Stark shift of cyclopropanecarbonyl fluoride at 15 kV/cm

Treat cyclopropanecarbonyl fluoride (SMILES O=C(F)C1CC1), with the dihedral O–C–C–H near 180°, as a rigid rotor with principal axes a, b and c, ignoring nuclear spin and any torsion or inversion (whose tunnelling can average away a component of a real dipole). Its calculated dipole (B3LYP/def2-SVPD) is 2.97 D along the a axis and 1.76 D along the b axis. With no angular momentum about the field, a state is a function of the field's direction n = (x, y, z) in the frame (a, b, c). In GHz, with its rounded rotational constants, a coupling of 0.5034 per D·kV/cm and L = −i n×∇ on the unit sphere,

H = 7.53 L_x² + 2.65 L_y² + 2.32 L_z² − 22.4x − 13.3y.

Bound its lowest eigenvalue E, and how well 15 kV/cm orients the dipole. All claims are about this model, not about experiment.

Bounds, including derived ones and any figure marked "at least", are rounded outwards (lower ones down, upper ones up), and the field term's minimum is rounded down. Gaps and percentages come from the printed bounds.

The field term alone gives E ≥ −26.0510. To use the kinetic energy, take Barta's bound E ≥ min Hψ/ψ with ψ = exp(k·n). The linear part of this local energy is (4.97k_x − 22.4)x + (9.85k_y − 13.3)y, when k_z = 0, and the rest is −7.53(n×k)_x² − 2.65(n×k)_y² − 2.32(n×k)_z². Cancelling the linear part, with k ≈ (4.51, 1.35, 0), proves E ≥ −67.6, worse than before. The better choice k = (1.6, 0.7, 0) has

Hψ/ψ ≈ −14.448x − 6.405y − 1.137x² + 5.197xy − 5.939y² − 10.474z².

Add 10.48(x² + y² + z² − 1), which is zero, and complete the squares:

9.343(x + 0.2781y − 0.7732)² + 3.818(y − 0.3126)² + 0.0063z² − 16.439.

Done in exact fractions, this gives E ≥ −16.44.

From above, k = (1.95, 0.8, 0) has |⟨n⟩| = coth 2|k| − 1/(2|k|) = 0.7632134, with |k| = 2.107724, and energy (0.7632134/2.107724)(2.485·1.95² + 4.925·0.8² − 22.4·1.95 − 13.3·0.8). Hence E ≤ −15.106.

For a convergent ladder, keep the spherical harmonics up to J, and within the rest replace the field term by its minimum, about −26.0510. That lowers H and leaves only shell J + 1 coupled; higher shells lie above 2.32(J + 2)(J + 3) − 26.0510. At J = 0 the coupled levels solve E = −22.4²/[3(−21.08 − E)] − 13.3²/[3(−16.20 − E)], the rest of shell 1 lies at −15.87, and the bound is the least of all these.

J | lower | Ritz (upper) | gap/|E| | time
0 | −29 | 0 | 191% | 10 ms
1 | −20.8 | −12.3 | 56% | 6 ms
2 | −15.59 | −14.83 | 5.0% | 6 ms
3 | −15.175 | −15.145 | 0.20% | 7 ms
4 | −15.16379 | −15.16314 | 0.0043% | 9 ms
5 | −15.163621 | −15.163612 | 5.9×10⁻⁵% | 10 ms
6 | −15.163620 | −15.163619 | 6.6×10⁻⁶% | 10 ms

So the exponentials miss E by 8.4% from below and 0.38% from above, and the ladder passes them at J = 2 and J = 3. Second-order perturbation theory, −(22.4²/4.97 + 13.3²/9.85)/3 = −39.6, is too low by at least 24. Harmonic libration about the field, with quanta 10.99 and 14.29, gives half their sum less 26.0510, or −13.41, too high by at least 1.7. Taken alone, the dipole along a gives [−13.139, −13.138] and the dipole along b gives [−4.5868, −4.5867]; their sum is too low by at least 2.5.

E is concave in the field, and its slope against the relative field is −√(22.4² + 13.3²)⟨cos⟩, for the angle between dipole and field. At 14.85 and 15.15 kV/cm it is at least −14.96657 and −15.361, against at most −15.16361 midway. So (−14.96657 + 15.16361)/0.01 ≤ √(22.4² + 13.3²)⟨cos⟩ ≤ (−15.16361 + 15.361)/0.01, and for cyclopropanecarbonyl fluoride ⟨cos⟩ lies in [0.7563, 0.7578]. The last Ritz state has ⟨n⟩ = (0.704, 0.297, 0), uncertified, for a dipole along (0.86, 0.511, 0). The next eigenvalue of this H, 4.97 above E without a field, lies in [−1.416080, −1.416076] by the last row's matrices, which is 13.7475 to 13.7476 above it.

Gaps and ratios use the printed bounds unless stated. Intermediate decimals and uncertified values are each rounded from full precision. The comparisons with E use the table's best bounds, which are tighter than the worked exponentials'.